Casimir bounds for Cu₇ as a ring of 6 with one edge capped

All 7 sites are Cu²⁺ (s = 1/2). H = Σ J Sᵢ·Sⱼ over 8 bonds (model values, cm⁻¹):
J = 100 on 1–2, 4–5
J = 40 on 1–7, 2–7
J = 10 on 1–6, 2–3, 3–4, 5–6
Bound E₀, the lowest of its 128 energies, by splitting H into solvable pieces.

Bounds are rounded outwards (lower ones down, upper ones up). Gaps, the slack and its shares come from the printed numbers.

If H is a sum of pieces, E₀ is at least the sum of their lowest eigenvalues. S(A) sums the spins on the sites A, so S(A)² = Σ s(s+1) + 2Σ Sᵢ·Sⱼ. Two such spins of sizes a and b, coupled to c (written a ⊗ b → c), have S(A)·S(B) = [c(c+1) − a(a+1) − b(b+1)]/2. Images are under (1 2)(3 6)(4 5).

Minimizing each bond, E₀ ≥ −2×100×(1/2)×(1/2 + 1) − 4×10×(1/2)×(1/2 + 1) − 2×40×(1/2)×(1/2 + 1) = −240. That would need S₁·S(2,6,7) = −3×0.75 = −2.25, below its minimum −1.25.

A star is a site with some of its neighbours. A linear program shares the couplings among stars:
  10 S₁·S(2,6) ≥ −10×(1/2)×(1 + 1) = −10; likewise S₂·S(1,3)
  40 S₁·S(2,7) ≥ −40×(1/2)×(1 + 1) = −40; likewise S₂·S(1,7)
  10 S₄·S(3,5) ≥ −10×(1/2)×(1 + 1) = −10; likewise S₅·S(4,6)
  80 S₄·S₅ ≥ −80×(1/2)×(1/2 + 1) = −60
Pairs in several pieces get their full J: 2×40 + 2×10 = 100 on 1–2; 80 + 2×10 = 100 on 4–5 (and pairs equivalent by symmetry). So E₀ ≥ −2×10 − 2×40 − 2×10 − 60 = −180. No weights do better: ⟨Sᵢ·Sⱼ⟩ = −0.75 on 1–2, 4–5; −0.25 on 1–6, 1–7, 2–3, 2–7, 3–4, 5–6 obeys all such inequalities at this energy. But it makes S(1,2,7)² = 2.25 + 2×(−0.75 − 2×0.25) = −0.25, below its minimum 0.75.

Adding triangles:
  10 S₁·S(2,6) ≥ −10×(1/2)×(1 + 1) = −10; likewise S₂·S(1,3)
  20 S(1,2,7)² ≥ 20×(1/2)×(3/2) = 15
  10 S₄·S(3,5) ≥ −10×(1/2)×(1 + 1) = −10; likewise S₅·S(4,6)
  40 S₁·S₂ ≥ −40×(1/2)×(1/2 + 1) = −30
  80 S₄·S₅ ≥ −80×(1/2)×(1/2 + 1) = −60
Pairs in several pieces get their full J: 2×40 + 2×10 = 100 on 1–2; 80 + 2×10 = 100 on 4–5 (and pairs equivalent by symmetry). Subtract the squares' s(s+1) terms, 60×0.75 = 45. So E₀ ≥ −2×10 + 15 − 2×10 − 30 − 60 − 45 = −160.

Any state's mean energy bounds E₀ from above. A collinear state with 2, 4, 6 down frustrates 1–7 and gives −2×25 − 10 − 4×2.5 + 10 = −60. In a coupled state Sᵢ acts as gᵢS(A) (projection theorem), with g = 1 at first. Joining A to B adds the energy K times the product S(A)·S(B), where K = Σ J gᵢgⱼ over the bonds between them:
  S₃ with S₇, 1/2 ⊗ 1/2 → 0: product (0 − 0.75 − 0.75)/2 = −0.75, K = 0, energy 0.
  S₄ with S₅, 1/2 ⊗ 1/2 → 0: product (0 − 0.75 − 0.75)/2 = −0.75, K = 100, energy −75.
  S₁ with S₂, 1/2 ⊗ 1/2 → 0: product (0 − 0.75 − 0.75)/2 = −0.75, K = 100, energy −75.
So E₀ ≤ −2×75 = −150, with S = 1/2 carried by S₆.

method | certified E₀ | relative gap to −151.7454
8 bonds | ≥ −240.00 | 58%
+ 13 stars | ≥ −180.00 | 19%
+ 1 triangle | ≥ −160.00 | 5.4%
+ mixtures of S(A)², S(B)², S(A)·S(B) (<0.1 s) | ≥ −160.00 | 5.4%
SDP, ⟨O†O⟩ ≥ 0 for O linear in the spins (12 moments, <0.1 s) | ≥ −185.86 | 22%
SDP, O quadratic (69 moments, <0.1 s) | ≥ −151.7455 | <0.001%
collinear | ≤ −60.00 | 60%
coupled | ≤ −150.00 | 1.2%
diagonalization (blocks ≤ 14, <0.1 s) | −151.7455 to −151.7454 | 0

Uncertified ⟨Sᵢ·Sⱼ⟩, averaged over images, in the ground state (coupled state in brackets): −0.737 (−0.750) on 1–2, −0.097 (0.000) on 1–6, −0.003 (0.000) on 1–7, −0.085 (0.000) on 3–4, −0.741 (−0.750) on 4–5. The last split's slack, −151.7454 + 160 = 8.2546, divides among its pieces by how far their means in that state (from unrounded correlations) exceed their minima:
piece | mean | minimum | share with images
10 S₄·S(3,5) | −8.26 | −10 | 42%
10 S₁·S(2,6) | −8.34 | −10 | 40%
80 S₄·S₅ | −59.30 | −60 | 8%
40 S₁·S₂ | −29.49 | −30 | 6%
20 S(1,2,7)² | 15.24 | 15 | 3%
Rounding makes the shares total 99%.

Diagonalization finds S = 1/2 for the ground state. It puts other total spins, led by 3/2, above −150.46, so at least 1.2854 cm⁻¹ higher.